# Turning a rounded numerical certificate into a proof: 2 electrons in 3 orbitals of Be₃ as a straight chain with spacing 2.50 Å

Be₃, as a straight chain with spacing 2.50 Å. We keep 2 electrons in 3 localized RHF/6-31G orbitals, and freeze the other 10. Filled in the mean field: 1 = π(Be1–Be2–Be3). Empty: 2 = π*(Be1–Be2), 3 = π*(Be2–Be3).

H = Σ h_pq E_pq + ½ Σ (pq|rs) (E_pq E_rs − δ_qr E_ps), where E_pq = a†_p↑ a_q↑ + a†_p↓ a_q↓. It is defined by these rounded integrals, in millihartree, with h_pq = h_qp and (pq|rs) = (qp|rs) = (rs|pq). Any others are zero.
h11 = −373, h22 = −260, h33 = −260, h12 = 24, h13 = −24, h23 = −22
(11|11) = 232, (11|22) = 219, (11|33) = 219, (22|22) = 302, (22|33) = 158, (33|33) = 302
(12|12) = 57, (13|13) = 57, (23|23) = 14
(11|12) = −24, (11|13) = 24, (11|23) = −17, (22|12) = 42, (22|13) = 48, (22|23) = −4, (33|12) = −48, (33|13) = −42, (33|23) = −4
(12|13) = 3, (12|23) = 19, (13|23) = −19

Proved bounds are rounded outwards, and the gaps between them come from the printed numbers. Means, estimates and other approximate numbers below are rounded one at a time, so a list of them can miss its exact total in the last digit, and one that shows as zero may just be small.

Let E be the lowest energy of 2 electrons with total spin 0. A numerical solver can find a sum of squares that nearly equals H − L, but its output is inexact, so it proves nothing as it stands. The aim is to repair it while giving up as little of L as possible. We keep very few digits here, so that the cost of each step shows.

## A trial state

H is small enough to diagonalize numerically, so we use the ground state and its energy to choose a short trial state, allowing up to nine configurations and 30 determinants in all. For an upper bound, mix these configurations, where |0↑↓⟩ means a†_2↑ a†_3↓ acting on the vacuum, and so on:
φ1 = |200⟩
φ2 = |020⟩ + |002⟩
φ3 = |0↑↓⟩ − |0↓↑⟩
φ4 = |↑↓0⟩ − |↓↑0⟩ − |↑0↓⟩ + |↓0↑⟩
The determinant |200⟩ has the energy −2·373 + 232 = −514. By the Slater–Condon rules, the lower triangle of ⟨φi|H + 514|φj⟩ is
φ1: 0
φ2: 114, 620
φ3: 6, −104, 332
φ4: 0, 188, 172, 772
Take ψ = 50 φ1 − 10 φ2 − 5 φ3 + 3 φ4. Then ⟨ψ|H + 514|ψ⟩ = −66592 and ⟨ψ|ψ⟩ = 2786, so E ≤ −514 − 66592/2786 ≤ −537.9.

## The solver's answer

Let e_pqrs = E_pq E_rs − δ_qr E_ps, n_p = E_pp and T_pq = E_pq + E_qp, with numbers in place of subscripts, as in e1123, let N count the electrons, and let S² be the square of their total spin. P_pp = a_p↓ a_p↑ and P_pq = a_q↓ a_p↑ + a_p↓ a_q↑ remove singlet pairs. R_pq = (√2 a_q↑ a_p↑, a_q↓ a_p↑ + a_q↑ a_p↓, √2 a_q↓ a_p↓) removes a triplet pair. S_pq = ½ a_p† σ a_q, with σ the Pauli matrices, is a spin vector. Products of vectors are summed over their components. We give the solver a small penalty, refined over three runs, that favours using fewer operators. Here we let the solver use only one-electron operators and the P and R. The solver says that H − L ≈ Σ G_XY X†Y + Z, with L = −537.9, where
Z = (N − 2)(−269 + 116 n1 + 70 n2 + 70 n3 − 27 T12 + 27 T13 − 24 T23) + 11 S²
vanishes on the states in question. G should be positive semidefinite, which would make the first part a sum of squares. It has these blocks, shown by their lower triangles.

Block 1:
P11: 15
P22: 38, 177
P33: 38, 16, 177
P12: 9, 64, −20, 36
P13: −9, 20, −64, 8, 36
P23: 8, 20, 20, 18, −18, 24

Block 2:
R12: 14
R13: −14, 14

Block 3:
n1: 1
E12: −5, 51
E13: 5, −26, 51
E21: −1, 7, −1, 1
n2: 0, 5, 0, 1, 1
E23: 0, −5, 0, −1, −1, 1
E31: 1, −1, 7, 1, 0, −1, 1
E32: 0, 0, 5, 1, 0, 0, 1, 1
n3: 0, 0, −5, 0, 0, 0, −1, −1, 1

Block 4:
S11: 0
S12: 1, 24
S13: −1, −24, 24
S21: 0, −3, 3, 0
S22: 0, 1, −1, 0, 0
S23: 0, −4, 4, 1, 0, 1
S31: 0, 3, −3, 0, 0, −1, 0
S32: 0, −4, 4, 1, 0, 1, −1, 1
S33: 0, 1, −1, 0, 0, 0, 0, 0, 0

## What is wrong with it

First, the identity isn't exact. To find the error ε = H − L − Z − Σ G X†Y, put everything in normal order, using
P_pr†P_qs = e_pqrs + e_psrq, halved for each P with two equal indices
R_pr†R_qs = e_pqrs − e_psrq
E_qp†E_rs = e_pqrs + δ_qr E_ps
S_qp†S_rs = ¾ δ_qr E_ps − ¼ e_pqrs − ½ e_psrq
An operator and its adjoint have the same mean in a real state, so we count them together. For example, here are a few coefficients in H, less those in Z and in each block that has them:
e1112: −48 + 54 − 18 + 12 + 1.5 = 1.5
e1122: 219 − 180.5 − 36 − 14 + 12 = 0.5
e1133: 219 − 180.5 − 36 − 14 + 12 = 0.5
e1222: 84 + 54 − 128 − 12 + 1.5 = −0.5
e2332: 14 + 11 − 24 − 2 + 0.5 = −0.5
Altogether,
ε = −0.1 + 0.75 E11 − E22 − E33 − 0.25 e1111 + 1.5 e1112 − 1.5 e1113 + 0.5 e1122 + 2 e1123 + 0.5 e1133 + 0.5 e1212 + 3 e1213 − 0.5 e1222 + 1.5 e1223 + 1.5 e1232 − 2.5 e1233 + 0.5 e1313 + 2.5 e1322 − 1.5 e1323 − 1.5 e1332 + 0.5 e1333 − 0.25 e2222 + 2 e2223 + 0.5 e2233 − 0.5 e2323 − 0.5 e2332 + 2 e2333 − 0.25 e3333

Second, an optimal G has eigenvalues at zero, and rounding pushes some of them below it. The blocks' lowest eigenvalues, rounded down and checked exactly, are −0.31, 0, −1.45 and −1.28.

## The crudest repair

The mean of each E is at most 2 in size, and that of each e at most 4. Adding up the sizes of the coefficients gives ε ≥ −0.1 − 2·2.75 − 4·28.25 = −118.6. A block whose lowest eigenvalue is −η is at least −η Σ X†X, and each X†X is at most its largest eigenvalue:
block 1: Σ X†X ≤ 1 + 1 + 1 + 2 + 2 + 2 = 9
block 3: Σ X†X ≤ 4 + 2 + 2 + 2 + 4 + 2 + 2 + 2 + 4 = 24
block 4: Σ X†X ≤ 0.75 + 1.5 + 1.5 + 1.5 + 0.75 + 1.5 + 1.5 + 1.5 + 0.75 = 11.25
So E ≥ −537.9 − 118.6 − 9·0.31 − 24·1.45 − 11.25·1.28 = −708.49.

## Using the number of pairs

That allows every term of ε to be as bad as the limits of 2 and 4 permit, all at once, although its mean in ψ is only about 0.1. A better way is to treat ε like a Hamiltonian. For a fixed number of particles it is a constant plus a sum over pairs, with its one-particle part shared among each particle's partners. So it is at least that constant, plus the number of singlet pairs times the lowest singlet eigenvalue of that two-particle matrix, and the same for triplets. Here the electrons form 1 singlet and 0 triplet pairs, and the 4 holes 3 and 3. With the eigenvalues rounded down,
by electrons, ε ≥ −0.1 − 6.17 = −6.27
by holes, ε ≥ 2.9 − 3·4.29 − 3·0.93 = −12.76

The same method applies to the sum of the terms −η Σ X†X, whose mean in ψ is about −15.8. By electrons, it is at least −16.06. By holes, it is at least −20.19 − 3·1.94 + 3·3.2 = −16.41. So E ≥ −537.9 − 6.27 − 16.06 = −560.23.

## Letting the pair blocks absorb the errors

An error only matters in the directions where G is nearly zero. Elsewhere G can absorb it for nothing. The blocks of P and R are themselves a two-particle matrix for electrons, and those of their adjoints are one for holes. So add ε, and the terms −η Σ X†X of all the other blocks, to one of these before taking its lowest eigenvalues.
With blocks 1 and 2, by electrons, the sum is at least −0.1 − 19.54 = −19.64.
So E ≥ −537.9 − 19.64 = −557.54.

## Raising only the cheap diagonal entries

Adding η to every diagonal entry of a block costs η times the mean of Σ X†X. It may be cheaper to raise only the entries that its negative directions need, and among those to prefer an X†X with a small mean in ψ.
In block 3 the means are about 3.60, 0.10, 0.10, 1.81, 0.17, 0.11, 1.81, 0.11 and 0.17. Adding 0.4 for n1, 1.9 for E21, 2.3 for n2, 0.3 for E23, 1.9 for E31, 0.3 for E32 and 2.3 for n3 makes it positive.
In block 4 the means are about 0.01, 0.07, 0.07, 1.35, 0.02, 0.06, 1.35, 0.06 and 0.02. Adding 0.6 for S11, 1.3 for S21, 0.5 for S22, 1.6 for S23, 1.3 for S31, 1.6 for S32 and 0.5 for S33 makes it positive.
With these in place of the terms in η, the sum by electrons is at least −0.1 − 13.65 = −13.75. So E ≥ −537.9 − 13.75 = −551.65.

## Writing out the squares instead

Another way to make a block positive is to write it as explicit squares. Complete the square on its largest diagonal entry, round the coefficients, and repeat until only rounding errors are left. Squares are positive however they are rounded, and what is left of the block joins ε.
block 3: 51|E12 − 0.1 n1 − 0.51 E13 + 0.14 E21 + 0.1 n2 − 0.1 E23 − 0.02 E31|² + 37.7|E13 + 0.06 n1 + 0.07 E21 + 0.07 n2 − 0.07 E23 + 0.17 E31 + 0.13 E32 − 0.13 n3|²
block 4: 24|S12 + 0.04 S11 − S13 − 0.13 S21 + 0.04 S22 − 0.17 S23 + 0.13 S31 − 0.17 S32 + 0.04 S33|²
With no terms in η, the sum by electrons is then at least −0.1 − 1.25 = −1.35. So E ≥ −537.9 − 1.35 = −539.25.

## What each repair costs

| repair | loss from L, in millihartree |
| --- | --- |
| adding up the sizes | 171 |
| counting pairs | 22.3 |
| absorbing the errors | 19.6 |
| raising only the cheap entries | 13.8 |
| writing out the squares | 1.35 |

## Result

So, rounding outwards, −539.3 ≤ E ≤ −537.9 is proved for this Hamiltonian. The window is 1.4 millihartree wide. Diagonalizing in floating point gives E ≈ −537.9, which isn't part of the proof.

# The same method for one C–H σ bond and one lone pair of oxirene

Oxirene (C₂H₂O, SMILES C1=CO1, with its heavy atoms numbered from the left). Bond lengths in Å: C2–H5 1.05. We keep 4 electrons in 3 localized RHF/def2-SVP orbitals, and freeze the other 18. Filled in the mean field: 1 = s(O), 2 = σ(C2–H5). Empty: 3 = σ*(C2–H5).

H = Σ h_pq E_pq + ½ Σ (pq|rs) (E_pq E_rs − δ_qr E_ps), where E_pq = a†_p↑ a_q↑ + a†_p↓ a_q↓. It is defined by these rounded integrals, in units of 10 millihartree, with h_pq = h_qp and (pq|rs) = (qp|rs) = (rs|pq). Any others are zero.
h11 = −224, h22 = −198, h33 = −100, h12 = 1, h23 = −9
(11|11) = 85, (11|22) = 24, (11|33) = 24, (22|22) = 72, (22|33) = 66, (33|33) = 67
(23|23) = 15
(11|13) = −1, (11|23) = 3, (22|12) = −1, (22|23) = 2, (33|12) = −1, (33|23) = −1

Let E be the lowest energy of 4 electrons with total spin 0.

## A trial state

H is small enough to diagonalize numerically, so we use the ground state and its energy to choose a short trial state, allowing up to nine configurations and 30 determinants in all. For an upper bound, mix these configurations, where |220⟩ means a†_1↑ a†_1↓ a†_2↑ a†_2↓ acting on the vacuum, and so on:
φ1 = |220⟩
φ2 = |202⟩
The determinant |220⟩ has the energy −2·224 − 2·198 + 85 + 72 + 4·24 = −591. By the Slater–Condon rules, the lower triangle of ⟨φi|H + 591|φj⟩ is
φ1: 0
φ2: 15, 191
Take ψ = 50 φ1 − 4 φ2. Then ⟨ψ|H + 591|ψ⟩ = −2944 and ⟨ψ|ψ⟩ = 2516, so E ≤ −591 − 2944/2516 ≤ −592.17.

## The solver's answer

The solver says that H − L ≈ Σ G_XY X†Y + Z, with L = −592.19, where
Z = (N − 4)(−145 + 28.9 n1 + 22.4 n2 + 20.2 n3 − 0.5 T12 − 0.5 T13 + 1.9 T23)
vanishes on the states in question. G should be positive semidefinite, which would make the first part a sum of squares. It has these blocks, shown by their lower triangles.

Block 1:
R12: 0
R13: 0, 0
R23: 0.2, −0.1, 24.8

Block 2:
R12†: 0
R13†: 0.1, 2
R23†: 0, 0.1, 0

Block 3:
n1: 13.6
E12: 0.2, 0
E13: −0.7, −0.1, 2
E21: 0.3, 0, 0, 0
n2: −13.6, −0.2, 0.7, −0.3, 13.6
E23: 0.8, −0.2, 0, −0.3, −1.2, 53.6
E31: 0.2, 0, 0, 0, −0.2, 0, 0
E32: 0.1, 0, 0, 0, −0.1, 4.2, 0, 0.3
n3: −13.5, −0.2, 0.7, −0.3, 13.5, −0.7, −0.2, −0.1, 13.4

Block 4:
S11: 0
S12: 0, 0
S13: 0, 0, 0
S21: 0, 0, 0, 0
S22: 0, 0, 0, 0, 0.1
S23: −0.4, −0.3, 0.1, −0.4, −2, 56.6
S32: 0, 0, 0, 0, 0.2, −4.4, 0.3
S33: 0, 0, 0, 0, −0.1, 3.1, −0.2, 0.2

## What is wrong with it

First, the identity isn't exact. To find the error ε = H − L − Z − Σ G X†Y, put everything in normal order, using
R_pr†R_qs = e_pqrs − e_psrq
E_qp†E_rs = e_pqrs + δ_qr E_ps
S_qp†S_rs = ¾ δ_qr E_ps − ¼ e_pqrs − ½ e_psrq
The adjoints of P and R give the same two-electron terms, along with one-electron terms and constants from their commutators. For example, here are a few coefficients in H, less those in Z and in each block that has them:
e1233: −2 + 1 + 0.2 − 0.2 + 1 + 0.1 = 0.1
e2222: 36 − 22.4 − 13.6 + 0.075 = 0.075
e2223: 4 − 3.8 + 2.6 − 2.7 = 0.1
e2332: 15 + 24.8 − 53.9 + 14.125 = 0.025
e2333: −2 − 3.8 + 1.6 + 4.35 = 0.15
Altogether,
ε = 0.19 + 0.1 E11 − 0.2 E12 + 0.1 E23 − 0.1 e1122 − 0.1 e1133 − 0.05 e1232 + 0.1 e1233 + 0.05 e1332 + 0.075 e2222 + 0.1 e2223 + 0.025 e2332 + 0.15 e2333 + 0.05 e3333

Second, an optimal G has eigenvalues at zero, and rounding pushes some of them below it. The blocks' lowest eigenvalues, rounded down and checked exactly, are −0.003, −0.01, −0.061 and −0.103.

## The crudest repair

Adding up the sizes of the coefficients gives ε ≥ 0.19 − 2·0.4 − 4·0.8 = −3.81. A block whose lowest eigenvalue is −η is at least −η Σ X†X, and each X†X is at most its largest eigenvalue:
block 1: Σ X†X ≤ 6 + 6 + 6 = 18
block 2: Σ X†X ≤ 6 + 6 + 6 = 18
block 3: Σ X†X ≤ 4 + 2 + 2 + 2 + 4 + 2 + 2 + 2 + 4 = 24
block 4: Σ X†X ≤ 0.75 + 1.5 + 1.5 + 1.5 + 0.75 + 1.5 + 1.5 + 0.75 = 9.75
So E ≥ −592.19 − 3.81 − 18·0.003 − 18·0.01 − 24·0.061 − 9.75·0.103 = −598.70225.

## Using the number of pairs

That allows every term of ε to be as bad as the limits of 2 and 4 permit, all at once, although its mean in ψ is only about 0.14. A better way is to treat ε like a Hamiltonian. Here the electrons form 3 singlet and 3 triplet pairs, and the 2 holes 1 and 0. With the eigenvalues rounded down,
by electrons, ε ≥ 0.19 − 3·0.13 − 3·0.084 = −0.452
by holes, ε ≥ −0.21 + 0.011 = −0.199

The same method applies to the sum of the terms −η Σ X†X, whose mean in ψ is about −0.91. By electrons, it is at least −0.18 − 3·0.256 − 3·0.089 = −1.215. By holes, it is at least −0.786 − 0.273 = −1.059. So E ≥ −592.19 − 0.199 − 1.059 = −593.448.

## Letting the pair blocks absorb the errors

The blocks of P and R are themselves a two-particle matrix for electrons, and those of their adjoints are one for holes. So add ε, and the terms −η Σ X†X of all the other blocks, to one of these before taking its lowest eigenvalues.
With block 1, by electrons, the sum is at least 0.01 − 3·0.359 − 3·0.161 = −1.55.
With block 2, by holes, the sum is at least −0.996 − 0.218 = −1.214.
So E ≥ −592.19 − 1.214 = −593.404.
We try the remaining repairs only by holes.

## Raising only the cheap diagonal entries

In block 1 the means are about 5.96, 0.04 and 0.00. Adding 0.01 for R12 and 0.01 for R13 makes it positive.
In block 3 the means are about 4.00, 0.00, 0.00, 0.01, 3.97, 0.01, 1.99, 1.99 and 0.03. Adding 0.09 for E12, 0.13 for E21, 0.03 for n2, 0.01 for E31, 0.09 for E32 and 0.03 for n3 makes it positive.
In block 4 the means are about 0.00, 0.00, 0.00, 0.01, 0.00, 0.01, 1.49 and 0.00. Adding 0.12 for S11, 0.09 for S12, 0.03 for S13, 0.12 for S21, 0.07 for S22, 0.1 for S32 and 0.17 for S33 makes it positive.
With these in place of the terms in η, the sum by holes is at least −0.57 − 0.336 = −0.906. So E ≥ −592.19 − 0.906 = −593.096.

## Writing out the squares instead

block 1: 24.8|R23 + 0.01 R12|²
block 3: 53.6|E23 + 0.01 n1 − 0.01 E21 − 0.02 n2 + 0.08 E32 − 0.01 n3|² + 13.6|n1 + 0.01 E12 − 0.05 E13 + 0.02 E21 − n2 + 0.01 E31 − 0.99 n3|² + 1.97|E13 − 0.05 E12 + 0.01 E21 + 0.01 n2 + 0.01 n3|²
block 4: 56.6|S23 − 0.01 S11 − 0.01 S12 − 0.01 S21 − 0.04 S22 − 0.08 S32 + 0.05 S33|²
With no terms in η, the sum by holes is then at least −0.031232 − 1.218 = −1.249232. So E ≥ −592.19 − 1.249232 = −593.439232.

## What each repair costs

| repair | loss from L, in millihartree |
| --- | --- |
| adding up the sizes | 65.1 |
| counting pairs | 12.6 |
| absorbing the errors | 12.1 |
| raising only the cheap entries | 9.06 |
| writing out the squares | 12.5 |

## Result

So, rounding outwards, −593.10 ≤ E ≤ −592.17 is proved for this Hamiltonian. The window is 0.93 wide (about 9.3 millihartree). Diagonalizing in floating point gives E ≈ −592.19, which isn't part of the proof.

# The same method for one C–H σ bond and one lone pair of oxirene with its C2–H5 bond stretched to 1.45 Å

Oxirene (C₂H₂O, SMILES C1=CO1, with its heavy atoms numbered from the left), with its C2–H5 bond stretched from 1.06 to 1.45 Å. We keep 4 electrons in 3 localized RHF/def2-SVP orbitals, and freeze the other 18. Filled in the mean field: 1 = s(O), 2 = σ(C2–H5). Empty: 3 = σ*(C2–H5).

H = Σ h_pq E_pq + ½ Σ (pq|rs) (E_pq E_rs − δ_qr E_ps), where E_pq = a†_p↑ a_q↑ + a†_p↓ a_q↓. It is defined by these rounded integrals, in units of 10 millihartree, with h_pq = h_qp and (pq|rs) = (qp|rs) = (rs|pq). Any others are zero.
h11 = −221, h22 = −170, h33 = −116, h12 = 1, h13 = 1, h23 = −11
(11|11) = 85, (11|22) = 23, (11|33) = 23, (22|22) = 60, (22|33) = 57, (33|33) = 60
(23|23) = 16
(11|13) = −1, (11|23) = 4, (22|23) = 3, (33|23) = −1

Let E be the lowest energy of 4 electrons with total spin 0.

## A trial state

H is small enough to diagonalize numerically, so we use the ground state and its energy to choose a short trial state, allowing up to nine configurations and 30 determinants in all. For an upper bound, mix these configurations, where |220⟩ means a†_1↑ a†_1↓ a†_2↑ a†_2↓ acting on the vacuum, and so on:
φ1 = |220⟩
φ2 = |202⟩
The determinant |220⟩ has the energy −2·221 − 2·170 + 85 + 60 + 4·23 = −545. By the Slater–Condon rules, the lower triangle of ⟨φi|H + 545|φj⟩ is
φ1: 0
φ2: 16, 108
Take ψ = 20 φ1 − 3 φ2. Then ⟨ψ|H + 545|ψ⟩ = −948 and ⟨ψ|ψ⟩ = 409, so E ≤ −545 − 948/409 ≤ −547.31.

## The solver's answer

The solver says that H − L ≈ Σ G_XY X†Y + Z, with L = −547.33, where
Z = (N − 4)(−124.4 + 27 n1 + 14.7 n2 + 14.6 n3 − 0.5 T13 + 2.4 T23) − 4.1 S²
vanishes on the states in question. G should be positive semidefinite, which would make the first part a sum of squares. It has these blocks, shown by their lower triangles.

Block 1:
R13: 0
R23: 0.1, 15.3

Block 2:
R12†: 4.1
R13†: 0.3, 4.2
R23†: 0, −0.2, 0

Block 3:
n1: 12.4
E12: 0.2, 0
E13: −0.5, 0, 0
E21: −0.2, 0, 0, 0
n2: −12.4, −0.2, 0.5, 0.2, 12.4
E23: 1, 0.1, −0.2, 0, −0.7, 33.6
E32: 0.1, 0, 0, 0, −0.1, 4.9, 0.7
n3: −12.5, −0.2, 0.5, 0.2, 12.5, −1.4, −0.2, 12.5

Block 4:
S11: 0
S12: 0, 0
S13: 0, 0, 0
S22: 0.1, 0, 0, 0.2
S23: −0.8, 0.1, −0.3, −2.3, 28.7
S32: 0.1, 0, 0, 0.3, −4.1, 0.6
S33: −0.1, 0, 0, −0.2, 2.8, −0.4, 0.3

## What is wrong with it

First, the identity isn't exact.
For example, here are a few coefficients in H, less those in Z and in each block that has them:
e1123: 8 − 4.8 − 0.6 − 2.2 − 0.35 = 0.05
e2222: 30 − 17.775 − 12.4 + 0.15 = −0.025
e2233: 57 − 31.35 − 15.3 − 25 + 14.55 = −0.1
e2332: 16 − 4.1 + 15.3 − 34.3 + 7.125 = 0.025
e3333: 30 − 17.675 − 12.5 + 0.225 = 0.05
Altogether,
ε = −0.07 − 0.025 E11 + 0.175 E22 + 0.05 E23 + 0.025 E33 + 0.025 e1111 + 0.05 e1123 + 0.1 e1133 + 0.1 e1221 − 0.1 e1231 − 0.05 e1232 − 0.1 e1233 + 0.05 e1332 − 0.025 e2222 − 0.2 e2223 − 0.1 e2233 + 0.05 e2323 + 0.025 e2332 + 0.05 e3333

Second, an optimal G has eigenvalues at zero, and rounding pushes some of them below it. The blocks' lowest eigenvalues, rounded down and checked exactly, are −0.001, −0.01, −0.078 and −0.073.

## The crudest repair

Adding up the sizes of the coefficients gives ε ≥ −0.07 − 2·0.275 − 4·1.025 = −4.72. A block whose lowest eigenvalue is −η is at least −η Σ X†X, and each X†X is at most its largest eigenvalue:
block 1: Σ X†X ≤ 6 + 6 = 12
block 2: Σ X†X ≤ 6 + 6 + 6 = 18
block 3: Σ X†X ≤ 4 + 2 + 2 + 2 + 4 + 2 + 2 + 4 = 22
block 4: Σ X†X ≤ 0.75 + 1.5 + 1.5 + 0.75 + 1.5 + 1.5 + 0.75 = 8.25
So E ≥ −547.33 − 4.72 − 12·0.001 − 18·0.01 − 22·0.078 − 8.25·0.073 = −554.56025.

## Using the number of pairs

That allows every term of ε to be as bad as the limits of 2 and 4 permit, all at once, although its mean in ψ is only about 0.03. A better way is to treat ε like a Hamiltonian. Here the electrons form 3 singlet and 3 triplet pairs, and the 2 holes 1 and 0. With the eigenvalues rounded down,
by electrons, ε ≥ −0.07 − 3·0.121 − 3·0.114 = −0.775
by holes, ε ≥ 0.13 − 0.284 = −0.154

The same method applies to the sum of the terms −η Σ X†X, whose mean in ψ is about −0.89. By electrons, it is at least −0.18 − 3·0.272 − 3·0.089 = −1.263. By holes, it is at least −0.948 − 0.213 = −1.161. So E ≥ −547.33 − 0.154 − 1.161 = −548.645.

## Letting the pair blocks absorb the errors

The blocks of P and R are themselves a two-particle matrix for electrons, and those of their adjoints are one for holes. So add ε, and the terms −η Σ X†X of all the other blocks, to one of these before taking its lowest eigenvalues.
With block 1, by electrons, the sum is at least −0.25 − 3·0.391 − 3·0.114 = −1.765.
With block 2, by holes, the sum is at least −0.818 − 0.492 = −1.31.
So E ≥ −547.33 − 1.31 = −548.64.
We try the remaining repairs only by holes.

## Raising only the cheap diagonal entries

In block 1 the means are about 0.13 and 0.00. Adding 0.01 for R13 makes it positive.
In block 3 the means are about 4.00, 0.00, 0.00, 0.04, 3.91, 0.04, 1.96 and 0.09. Adding 0.03 for n1, 0.08 for E12, 0.16 for E13, 0.02 for E21, 0.01 for n2, 0.09 for E32 and 0.11 for n3 makes it positive.
In block 4 the means are about 0.00, 0.00, 0.00, 0.00, 0.03, 1.47 and 0.00. Adding 0.05 for S11, 0.07 for S12, 0.2 for S13, 0.14 for S22, 0.02 for S32 and 0.04 for S33 makes it positive.
With these in place of the terms in η, the sum by holes is at least −0.53 − 0.957 = −1.487. So E ≥ −547.33 − 1.487 = −548.817.

## Writing out the squares instead

block 1: 15.3|R23 + 0.01 R13|²
block 3: 33.6|E23 + 0.03 n1 − 0.01 E13 − 0.02 n2 + 0.15 E32 − 0.04 n3|² + 12.4|n2 + n3 − n1 − 0.02 E12 + 0.04 E13 + 0.02 E21|²
block 4: 28.7|S23 − 0.03 S11 − 0.01 S13 − 0.08 S22 − 0.14 S32 + 0.1 S33|²
With no terms in η, the sum by holes is then at least 0.39986 − 1.114 = −0.71414. So E ≥ −547.33 − 0.71414 = −548.04414.

## What each repair costs

| repair | loss from L, in millihartree |
| --- | --- |
| adding up the sizes | 72.3 |
| counting pairs | 13.2 |
| absorbing the errors | 13.1 |
| raising only the cheap entries | 14.9 |
| writing out the squares | 7.14 |

## Result

So, rounding outwards, −548.05 ≤ E ≤ −547.31 is proved for this Hamiltonian. The window is 0.74 wide (about 7.4 millihartree). Diagonalizing in floating point gives E ≈ −547.33, which isn't part of the proof.

# The same method for one C–H σ bond and one lone pair of oxirene with its C2–H5 bond stretched to 2.50 Å

Oxirene (C₂H₂O, SMILES C1=CO1, with its heavy atoms numbered from the left), with its C2–H5 bond stretched from 1.06 to 2.50 Å. We keep 4 electrons in 3 localized RHF/def2-SVP orbitals, and freeze the other 18. Filled in the mean field: 1 = sp(O), 2 = σ(C2–H5). Empty: 3 = σ*(C2–H5).

H = Σ h_pq E_pq + ½ Σ (pq|rs) (E_pq E_rs − δ_qr E_ps), where E_pq = a†_p↑ a_q↑ + a†_p↓ a_q↓. It is defined by these rounded integrals, in units of 10 millihartree, with h_pq = h_qp and (pq|rs) = (qp|rs) = (rs|pq). Any others are zero.
h11 = −219, h22 = −135, h33 = −118, h12 = 1, h13 = 2, h23 = −16
(11|11) = 85, (11|22) = 21, (11|33) = 22, (22|22) = 45, (22|33) = 42, (33|33) = 47
(13|13) = 1, (23|23) = 16
(11|13) = −2, (11|23) = 5, (22|23) = 6, (33|23) = −2

Let E be the lowest energy of 4 electrons with total spin 0.

## A trial state

H is small enough to diagonalize numerically, so we use the ground state and its energy to choose a short trial state, allowing up to nine configurations and 30 determinants in all. For an upper bound, mix these configurations, where |2↑↓⟩ means a†_1↑ a†_1↓ a†_2↑ a†_3↓ acting on the vacuum, and so on:
φ1 = |220⟩
φ2 = |202⟩
φ3 = |2↑↓⟩ − |2↓↑⟩
The determinant |220⟩ has the energy −2·219 − 2·135 + 85 + 45 + 4·21 = −494. By the Slater–Condon rules, the lower triangle of ⟨φi|H + 494|φj⟩ is
φ1: 0
φ2: 16, 38
φ3: 0, −16, 62
Take ψ = 50 φ1 − 20 φ2 − 4 φ3. Then ⟨ψ|H + 494|ψ⟩ = −18368 and ⟨ψ|ψ⟩ = 2932, so E ≤ −494 − 18368/2932 ≤ −500.26.

## The solver's answer

The solver says that H − L ≈ Σ G_XY X†Y + Z, with L = −500.28, where
Z = (N − 4)(−113.5 + 20.6 n1 + 23.3 n2 + 15.8 n3 − 0.4 T12 − 0.8 T13 + 10.7 T23) + 2.6 S²
vanishes on the states in question. G should be positive semidefinite, which would make the first part a sum of squares. It has these blocks, shown by their lower triangles.

Block 1:
P11: 0
P22: 0, 1.7
P33: 0.1, 5.4, 16.7
P12: 0, 0, 0.1, 0
P13: 0, 0, −0.1, 0, 0
P23: 0, −2.3, −7.1, 0, 0, 3

Block 2:
P11†: 46.3
P22†: 1, 0
P33†: 0.6, 0, 0
P12†: 0.3, 0, 0, 0
P13†: −0.4, 0, 0, 0, 0
P23†: 0.1, 0, 0, 0, 0, 0

Block 3:
n1: 0.7
E12: 0.1, 13
E13: −0.8, 4.8, 9.3
E21: 0, −0.2, 0, 0
n2: −0.5, −0.1, 0.8, 0, 0.3
E23: 2.9, −0.2, −0.3, 0, −1.7, 13.5
E31: 0, 0, 0.1, 0, 0, 0.1, 0
E32: 1.1, −0.1, −0.1, 0, −0.7, 5.3, 0, 2.1
n3: −0.9, 0.1, 0.8, 0, 0.6, −4, 0, −1.6, 1.3

Block 4:
S11: 0
S12: 0, 41.4
S13: 0.1, 19.4, 22.5
S21: 0, 0.5, 0.2, 0
S22: 0, −0.6, −0.3, 0, 0
S23: 0, −0.4, −0.4, 0, 0, 0
S31: 0, −0.1, −0.1, 0, 0, 0, 0
S33: 0, −0.3, −0.1, 0, 0, 0, 0, 0

## What is wrong with it

First, the identity isn't exact.
For example, here are a few coefficients in H, less those in Z and in each block that has them:
e1113: −4 + 1.6 + 0.8 + 1.6 + 0.15 = 0.15
e1222: 0.8 + 0.2 − 0.9 = 0.1
e1313: 1 − 0.1 − 0.6 − 0.2 − 0.15 = −0.05
e1331: 1 + 2.6 − 9.3 + 5.625 = −0.075
e1333: 1.6 + 0.2 − 1.6 − 0.15 = 0.05
Altogether,
ε = −0.02 − 0.05 E11 − 0.15 E13 + 0.1 E23 − 0.025 E33 + 0.15 e1113 + 0.1 e1122 − 0.05 e1133 + 0.15 e1212 − 0.05 e1213 − 0.05 e1221 + 0.1 e1222 − 0.1 e1223 + 0.1 e1231 − 0.2 e1232 + 0.05 e1233 − 0.05 e1313 − 0.15 e1322 − 0.2 e1323 − 0.075 e1331 + 0.1 e1332 + 0.05 e1333

Second, an optimal G has eigenvalues at zero, and rounding pushes some of them below it. The blocks' lowest eigenvalues, rounded down and checked exactly, are −0.094, −0.035, −0.085 and −0.022.

## The crudest repair

Adding up the sizes of the coefficients gives ε ≥ −0.02 − 2·0.325 − 4·1.725 = −7.57. A block whose lowest eigenvalue is −η is at least −η Σ X†X, and each X†X is at most its largest eigenvalue:
block 1: Σ X†X ≤ 1 + 1 + 1 + 2 + 2 + 2 = 9
block 2: Σ X†X ≤ 1 + 1 + 1 + 2 + 2 + 2 = 9
block 3: Σ X†X ≤ 4 + 2 + 2 + 2 + 4 + 2 + 2 + 2 + 4 = 24
block 4: Σ X†X ≤ 0.75 + 1.5 + 1.5 + 1.5 + 0.75 + 1.5 + 1.5 + 0.75 = 9.75
So E ≥ −500.28 − 7.57 − 9·0.094 − 9·0.035 − 24·0.085 − 9.75·0.022 = −511.2655.

## Using the number of pairs

That allows every term of ε to be as bad as the limits of 2 and 4 permit, all at once, although its mean in ψ is only about 0.29. A better way is to treat ε like a Hamiltonian. Here the electrons form 3 singlet and 3 triplet pairs, and the 2 holes 1 and 0. With the eigenvalues rounded down,
by electrons, ε ≥ −0.02 − 3·0.38 − 3·0.033 = −1.259
by holes, ε ≥ 0.28 − 0.748 = −0.468

The same method applies to the sum of the terms −η Σ X†X, whose mean in ψ is about −1.47. By electrons, it is at least −0.315 − 3·0.539 + 3·0.048 = −1.788. By holes, it is at least −1.866 + 0.24 = −1.626. So E ≥ −500.28 − 0.468 − 1.626 = −502.374.

## Letting the pair blocks absorb the errors

The blocks of P and R are themselves a two-particle matrix for electrons, and those of their adjoints are one for holes. So add ε, and the terms −η Σ X†X of all the other blocks, to one of these before taking its lowest eigenvalues.
With block 1, by electrons, the sum is at least −0.335 − 3·0.618 + 3·0.015 = −2.144.
With block 2, by holes, the sum is at least −1.586 − 0.207 = −1.793.
So E ≥ −500.28 − 1.793 = −502.073.
We try the remaining repairs only by holes.

## Raising only the cheap diagonal entries

In block 1 the means are about 1.00, 0.85, 0.14, 1.72, 0.28 and 0.02. Adding 0.05 for P11, 0.15 for P22, 0.04 for P12, 0.08 for P13 and 0.33 for P23 makes it positive.
In block 3 the means are about 4.00, 0.00, 0.00, 0.28, 3.42, 0.29, 1.72, 1.73 and 0.56. Adding 0.05 for n1, 0.01 for E21, 0.11 for n2, 0.5 for E23, 0.06 for E31 and 0.04 for E32 makes it positive.
In block 4 the means are about 0.00, 0.00, 0.00, 0.21, 0.01, 0.20, 1.29 and 0.01. Adding 0.01 for S11, 0.02 for S21, 0.04 for S22, 0.03 for S23, 0.01 for S31 and 0.02 for S33 makes it positive.
With these in place of the terms in η, the sum by holes is at least −1.46 − 0.822 = −2.282. So E ≥ −500.28 − 2.282 = −502.562.

## Writing out the squares instead

block 1: 16.7|P33 + 0.01 P11 + 0.32 P22 + 0.01 P12 − 0.01 P13 − 0.43 P23|²
block 3: 13.5|E23 + 0.21 n1 − 0.01 E12 − 0.02 E13 − 0.13 n2 + 0.01 E31 + 0.39 E32 − 0.3 n3|² + 13|E12 + 0.01 n1 + 0.37 E13 − 0.02 E21 − 0.01 n2|² + 7.51|E13 − 0.11 n1 + 0.01 E21 + 0.11 n2 + 0.01 E31 + 0.1 n3|²
block 4: 41.4|S12 + 0.47 S13 + 0.01 S21 − 0.01 S22 − 0.01 S23 − 0.01 S33|² + 13.4|S13 + 0.01 S11 − 0.01 S22 − 0.02 S23 − 0.01 S31 + 0.01 S33|²
With no terms in η, the sum by holes is then at least −0.02809 − 0.901 = −0.92909. So E ≥ −500.28 − 0.92909 = −501.20909.

## What each repair costs

| repair | loss from L, in millihartree |
| --- | --- |
| adding up the sizes | 110 |
| counting pairs | 20.9 |
| absorbing the errors | 17.9 |
| raising only the cheap entries | 22.8 |
| writing out the squares | 9.29 |

## Result

So, rounding outwards, −501.21 ≤ E ≤ −500.26 is proved for this Hamiltonian. The window is 0.95 wide (about 9.5 millihartree). Diagonalizing in floating point gives E ≈ −500.28, which isn't part of the proof.